Anisotropic four-photon Rabi model with a Kerr term: bounds on ⟨σz⟩

A doublet (σz = ±1, σ₊ = σ₋† = |↑⟩⟨↓|) couples to an untruncated oscillator a. In units of a's quantum,
H = a†a + σz + 0.2a†²a² + 0.02(a⁴σ₊ + a†⁴σ₋) + 0.03(a†⁴σ₊ + a⁴σ₋).
Enclose ⟨σz⟩ in the lowest of the states that H connects to |0,↓⟩ (no quanta).

Bounds are rounded outwards (lower ones down, upper ones up), and pivots are rounded down. Widths come from the printed numbers.

a⁴σ₊ annihilates |0,↓⟩, and a†⁴σ₊ and a†⁴σ₋ alternately generate |0,↓⟩, |4,↑⟩, |8,↓⟩, |12,↑⟩, |16,↓⟩, …. In this chain d(n) = ⟨n|H|n⟩ and β(n) = ⟨n−1|H|n⟩², counting sites from 0.
|8j,↓⟩: d(2j) = 8j − 1 + 0.2(8j)(8j−1) = 12.8j² + 6.4j − 1, β(2j) = 0.0004(8j)(8j−1)(8j−2)(8j−3).
|8j+4,↑⟩: d(2j+1) = (8j+4) + 1 + 0.2(8j+4)(8j+3) = 12.8j² + 19.2j + 7.4, β(2j+1) = 0.0009(8j+4)(8j+3)(8j+2)(8j+1).
Thus d = −1, 7.4, 18.2, 39.4, 63, 97, 133.4, 180.2, … and β = 0, 0.0216, 0.672, 10.692, 17.472, 104.652, 102.0096, 442.26, ….

The lowest state is a trial state for H + εσz, whose lowest level therefore obeys E(ε) ≤ E(0) + ε⟨σz⟩. So E(0) is needed from above, and E(±ε) from below. The state ψ = (50, −1) has Σψ² = 2501 and Σdψ² = −2500 + 7.4 = −2492.6, and the links subtract 2(50√0.0216) ≥ 14.69, so ⟨H⟩ ≤ (−2492.6 − 14.69)/2501 ≤ −1.0025. Its own value of σz, (−2500 + 1)/2501 ≈ −0.999, is no bound.

For ε = 0.05, d(2j) = 12.8j² + 6.4j − 1.05 and d(2j+1) = 12.8j² + 19.2j + 7.45. For any weight q > 0, a link can lower the energy by at most qψ(n)² + (β/q)ψ(n−1)², by a completed square. So H ≥ diag R, with R(n) = d(n) − q(n) − β(n+1)/q(n+1) and q(0) = 0. The weights q(2j) = 0.16(8j)(8j−1) and q(2j+1) = 0.16(8j+4)(8j+3) give
R(2j) = 12.8j² + 6.4j − 1.05 − 0.16(8j)(8j−1) − 0.005625(8j+2)(8j+1) = 2.2j² + 7.545j − 1.06125,
R(2j+1) = 12.8j² + 19.2j + 7.45 − 0.16(8j+4)(8j+3) − 0.0025(8j+6)(8j+5) = 2.4j² + 10.02j + 5.455.
Beyond site 3, R(n) ≥ R(4) = 22.82875 ≥ x = −1.0527, so there the pivots of H − x, eliminated inwards by p(n) = d(n) − x − β(n+1)/p(n+1), are at least q(n). From q(4) = 38.4, rounding down:
p(3): 40.5027 − 17.472/38.4 → 40.0477
p(2): 19.2027 − 10.692/40.0477 → 18.9357
p(1): 8.5027 − 0.672/18.9357 → 8.4672
p(0): 0.0027 − 0.0216/8.4672 → 0.0001
All are positive, so E(0.05) ≥ −1.0527.

For ε = −0.05, d(2j) = 12.8j² + 6.4j − 0.95 and d(2j+1) = 12.8j² + 19.2j + 7.35. The same q gives R(2j) = 2.2j² + 7.545j − 0.96125 and R(2j+1) = 2.4j² + 10.02j + 5.355. Beyond site 3, R(n) ≥ R(4) = 22.92875 ≥ x = −0.9528, and from q(4) = 38.4:
p(3): 40.3028 − 17.472/38.4 → 39.8478
p(2): 19.2028 − 10.692/39.8478 → 18.9344
p(1): 8.3028 − 0.672/18.9344 → 8.2673
p(0): 0.0028 − 0.0216/8.2673 → 0.0001
So E(−0.05) ≥ −0.9528.

Hence ⟨σz⟩ ≥ (−1.0527 + 1.0025)/0.05 = −1.004 (which is trivial) and ⟨σz⟩ ≤ (−1.0025 + 0.9528)/0.05 = −0.994. With more digits in the energies:
last site kept | ε | lower | upper | width/range of σz
1 | ±0.1 | −0.99963 | −0.99913 | 2.5e-4
1 | ±0.01 | −1.0017 | −0.9970 | 0.0024
1 | ±0.001 | −1.023 | −0.976 | 0.024
3 | ±0.1 | −0.999398 | −0.999367 | 1.6e-5
3 | ±0.01 | −0.9993848 | −0.9993814 | 1.7e-6
3 | ±0.001 | −0.9993851 | −0.9993811 | 2.0e-6
5 | ±0.1 | −0.999398 | −0.999368 | 1.5e-5
5 | ±0.01 | −0.9993846 | −0.9993816 | 1.5e-6
5 | ±0.001 | −0.99938330 | −0.99938290 | 2.0e-7

The curvature −E″(0) ≈ 2.9e-4 adds about 2.9e-4|ε| to the width at small ε, while errors in the energies are divided by |ε|. From the row with last site 5 and ε = ±0.001, −0.99938330 ≤ ⟨σz⟩ ≤ −0.99938290.